Testing second-order perturbation theory for a Coulomb-plus-linear potential in four dimensions

(a) A particle in four dimensions has H = −∇² + V with V = r/5 − 3/r (ħ²/2m = 1). E₀ is its lowest energy. Let C be the energy through second order in P = r/5. First order is too high and the second-order term is negative, which suggests E₀ ≥ C. Prove or refute this.
(b) A particle in four dimensions has H = −∇² + V with V = r/5 − 7/r (ħ²/2m = 1). E₀ is its lowest energy with angular momentum ℓ = 2. The rest is as in (a).
(c) A particle in four dimensions has H = −∇² + V with V = r/5 − 9/r (ħ²/2m = 1). E₀ is its lowest energy with angular momentum ℓ = 3. The rest is as in (a).

Bounds are rounded outwards (lower ones down, upper ones up), and energy variances are rounded up. Gaps and percentages come from the rounded numbers as printed.

(a) The ground state has no node, so work among radial states. Here ∇²ψ = ψ″ + 3ψ′/r, with weight r³.

Without P the state is φ = e^(−r), at energy −1. Averaging over the normalized φ², ⟨rⁿ⁺¹⟩/⟨rⁿ⟩ = (n + 4)/2, so ⟨r⟩ = 2, ⟨r²⟩ = 5 and ⟨r³⟩ = 15. Then the first order is ⟨r/5⟩ = 2/5. The correction gφ solves −∇²g + 2g′ = 2/5 − r/5, and matching powers gives g = −r²/20. The second order is
  ⟨g(P − 2/5)⟩ = ⟨−r³/100 + r²/50⟩ = −3/20 + 1/10 = −1/20
so C = −1 + 2/5 − 1/20 = −13/20 = −0.65.

Let E₁ be the next level in this sector. The Coulomb potential V₀ = −9/(2r) has levels eₙ = −81/(4(2n + 3)²). Since
  r(V − V₀ − 12/11) = r²/5 − 12r/11 + 3/2 = (1/5)(r − 30/11)² + 3/242 ≥ 0
min–max gives E₁ ≥ −81/100 + 12/11 = 309/1100 > 1/4. If E₁ ≥ ρ, then (H − E₀)(H − ρ) ≥ 0, so a state of mean energy η < ρ and variance σ² gives Temple's bounds η − σ²/(ρ − η) ≤ E₀ ≤ η.

For ψ = φ = e^(−11r/10), (H + 121/100)ψ = (r/5 + 3/(10r))φ. Averaging over the normalized φ², ⟨rⁿ⁺¹⟩/⟨rⁿ⟩ = 5(n + 4)/11, so ⟨1/r²⟩ = 121/150, ⟨1/r⟩ = 11/15, ⟨r⟩ = 20/11 and ⟨r²⟩ = 500/121. Then
  (ψ, (H + 121/100)ψ) = ⟨r/5 + 3/(10r)⟩ = 4/11 + 11/50 = 321/550
  ‖(H + 121/100)ψ‖² = ⟨r²/25 + 3/25 + 9/(100r²)⟩ = 20/121 + 3/25 + 363/5000 = 216523/605000
so η = −121/100 + 321/550 = −689/1100 and σ² = 216523/605000 − (321/550)² < 0.0173. Thus E₀ ≥ −689/1100 − 0.0173/(1/4 + 689/1100) > −0.6462. That exceeds C, so the claim is true here.

So −0.6462 ≤ E₀ ≤ −0.6263, a gap of 1.5% of the kinetic energy (1.32). Numerically (uncertified) E₀ ≈ −0.63447. On the same scale the lower bound misses it by 0.89%, and the upper by 0.62%. C = −0.65 lies below the numerical E₀ by 1.2% of that scale.

(b) Writing ψ = r²Yf(r), with Y a spherical harmonic, makes f a radial function in 8 dimensions, with ∇²f = f″ + 7f′/r and weight r⁷.

Without P the state is φ = e^(−r), at energy −1. Averaging over the normalized φ², ⟨rⁿ⁺¹⟩/⟨rⁿ⟩ = (n + 8)/2, so ⟨r⟩ = 4, ⟨r²⟩ = 18 and ⟨r³⟩ = 90. Then the first order is ⟨r/5⟩ = 4/5. The correction gφ solves −∇²g + 2g′ = 4/5 − r/5, and matching powers gives g = −r²/20. The second order is
  ⟨g(P − 4/5)⟩ = ⟨−r³/100 + r²/25⟩ = −9/10 + 18/25 = −9/50
so C = −1 + 4/5 − 9/50 = −19/50 = −0.38.

The Coulomb potential V₀ = −21/(2r) has levels eₙ = −441/(4(2n + 7)²). Since
  r(V − V₀ − 5/3) = r²/5 − 5r/3 + 7/2 = (1/5)(r − 25/6)² + 1/36 ≥ 0
min–max gives E₁ ≥ −49/36 + 5/3 = 11/36 > 3/10.

For f = φ = e^(−6r/5), (H + 36/25)f = (r/5 + 7/(5r))φ. Averaging over the normalized φ², ⟨rⁿ⁺¹⟩/⟨rⁿ⟩ = 5(n + 8)/12, so ⟨1/r²⟩ = 24/175, ⟨1/r⟩ = 12/35, ⟨r⟩ = 10/3 and ⟨r²⟩ = 25/2. Then
  (f, (H + 36/25)f) = ⟨r/5 + 7/(5r)⟩ = 2/3 + 12/25 = 86/75
  ‖(H + 36/25)f‖² = ⟨r²/25 + 14/25 + 49/(25r²)⟩ = 1/2 + 14/25 + 168/625 = 1661/1250
so η = −36/25 + 86/75 = −22/75 and σ² = 1661/1250 − (86/75)² = 157/11250. Thus E₀ ≥ −22/75 − (157/11250)/(3/10 + 22/75) = −141/445 > −0.3169. That exceeds C, so the claim is true here.

So −0.3169 ≤ E₀ ≤ −0.2933, a gap of 1.5% of the kinetic energy (1.56). Numerically (uncertified) E₀ ≈ −0.30407. On the same scale the lower bound misses it by 0.82%, and the upper by 0.69%. C = −0.38 lies below the numerical E₀ by 4.9% of that scale.

(c) Writing ψ = r³Yf(r), with Y a spherical harmonic, makes f a radial function in 10 dimensions, with ∇²f = f″ + 9f′/r and weight r⁹.

Without P the state is φ = e^(−r), at energy −1. Averaging over the normalized φ², ⟨rⁿ⁺¹⟩/⟨rⁿ⟩ = (n + 10)/2, so ⟨r⟩ = 5, ⟨r²⟩ = 55/2 and ⟨r³⟩ = 165. Then the first order is ⟨r/5⟩ = 1. The correction gφ solves −∇²g + 2g′ = 1 − r/5, and matching powers gives g = −r²/20. The second order is
  ⟨g(P − 1)⟩ = ⟨−r³/100 + r²/20⟩ = −33/20 + 11/8 = −11/40
so C = −1 + 1 − 11/40 = −11/40 = −0.275.

For real W(r), integrating ‖f′ + Wf‖² by parts gives H = A†A + U, with A = d/dr + W and U = V + div W − W², where div W = W′ + 9W/r (it is enough to treat f that vanish near r = 0). As A†A ≥ 0, E₀ ≥ inf U, and a number lies under U if the difference can be written with no negative term. With W = a, U = r/5 − a² + (9a − 9)/r, and inf U is largest near a = 1.28. For W = 4/3,
  div W = 12/r and W² = 16/9
  U = r/5 − 16/9 + 3/r
  r(U + 7/30) = r²/5 − 139r/90 + 3 = (1/5)(r − 139/36)² + 119/6480 ≥ 0
so E₀ ≥ −7/30 > −0.2334. That exceeds C, so the claim is true here.

Upper bound. The mean energy of any trial state is at least E₀. Take f = φ = r^(3/4) e^(−3r/2), so that f′/φ = 3/(4r) − 3/2. Averaging over the normalized φ², ⟨rⁿ⁺¹⟩/⟨rⁿ⟩ = (2n + 23)/6, so ⟨1/r²⟩ = 12/133, ⟨1/r⟩ = 2/7 and ⟨r⟩ = 23/6. Then
  kinetic = ⟨9/4 − 9/(4r) + 9/(16r²)⟩ = 9/4 − 9/14 + 27/532 = 63/38
  potential = ⟨r/5 − 9/r⟩ = 23/30 − 18/7 = −379/210
and E₀ ≤ 63/38 − 379/210 = −293/1995 < −0.1468.

So −0.2334 ≤ E₀ ≤ −0.1468, a gap of 5.2% of the kinetic energy (1.67). Numerically (uncertified) E₀ ≈ −0.14783. On the same scale the lower bound misses it by 5.1%, and the upper by 0.062%. C = −0.275 lies below the numerical E₀ by 7.6% of that scale.